A Delsarte–Yudin test of the harmonic frame {0, 1, 2, 5, 7} modulo 10 as a ground state of 1/r on ℂP⁴

N = 10 pure states of a system with 5 levels act as classical particles. Unit vectors x and y have the distance r = √(1 − |⟨x,y⟩|²). The energy E sums 1/r over all 45 pairs, and E₀ is its minimum. The candidate is the states with amplitudes ω^(ja)/√5, where ω = exp(2πi/10), a runs over 0, 1, 2, 5, 7, and j = 0, …, 9.

Bounds are rounded outwards (lower ones down, upper ones up). Unlike other decimals, differences from a bound (also as percentages) use its printed value.

Among the a, the differences 1, 2, …, 5 modulo 10 occur 2, 2, 2, 2, 4 times. So |Σ ω^(ja)|² = 1, 5, 1, 5, 1 for j = 1, …, 5, and dividing by 25 gives the squared overlaps.

With t = |⟨x,y⟩|², a pair has f(t) = 1/(1 − t)^(1/2). The zonal polynomials of ℂP⁴ are P₁ = (5t − 1)/4, P₂ = (21t² − 12t + 1)/10, P₃ = (84t³ − 84t² + 21t − 1)/20, … Decimals are calculated from unrounded values, and then rounded.
t | partners n | f | P₁ | P₂ | P₃
1/25 | 5 | 1.020621 | −1/5 | 173/3125 | −1129/78125
1/5 | 4 | 1.118034 | 0 | −7/125 | 16/625
So E/N = ½ Σ n f = 4.78762. The candidate's structure factors S_k = 1 + Σ n P_k are S₁ = 0, S₂ = 658/625, S₃ = 16096/15625, so it's a 1-design. Any configuration's S_k are sums of squares, and for h = Σ c_k P_k,
2E/N = 10c₀ − h(1) + Σ n (f − h) + Σ_(k≥1) c_k S_k.
A bound needs h ≤ f and c₁, c₂, … ≥ 0.

Interpolating f at its own 1/25, 1/25, 1/5, 1/5 gives Newton coefficients 1.020621, 0.5315733, 0.4828725, 0.4952639, and h = 1.137401 + 0.6860296 P₁ + 0.399744 P₂ + 0.11792 P₃. It proves E₀/N ≥ 4.5164, and misses the candidate by (c₂S₂ + c₃S₃)/2 ≈ 0.271.

With S₁ = 0 the 9 partners have the mean t = 1/9, so Jensen's inequality suggests a tangent there. At t = 1/9, f = 1.06066 and f′ = 0.5966213, so the tangent is h = 1.113693 + 0.4772971 P₁. The slack f − h = (t − 1/9)² f⁽²⁾(ξ)/2 is nonnegative, like every derivative of f. Hence E₀/N ≥ (10c₀ − h(1))/2 ≈ (10 × 1.113693 − 1.59099)/2, and
4.7729 ≤ E₀/N ≤ 4.7877.

These bounds differ by 0.0148, which is 4.2% of the 0.355 saved over random positions. Of the slack, 40.7% comes from t = 1/25 and 59.3% from t = 1/5. The candidate is not a ground state: numerical descent reaches a verified E/N ≤ 4.7730, which is below the candidate's E/N by 0.0146, or 99% of the gap. So 4.7729 ≤ E₀/N ≤ 4.7730.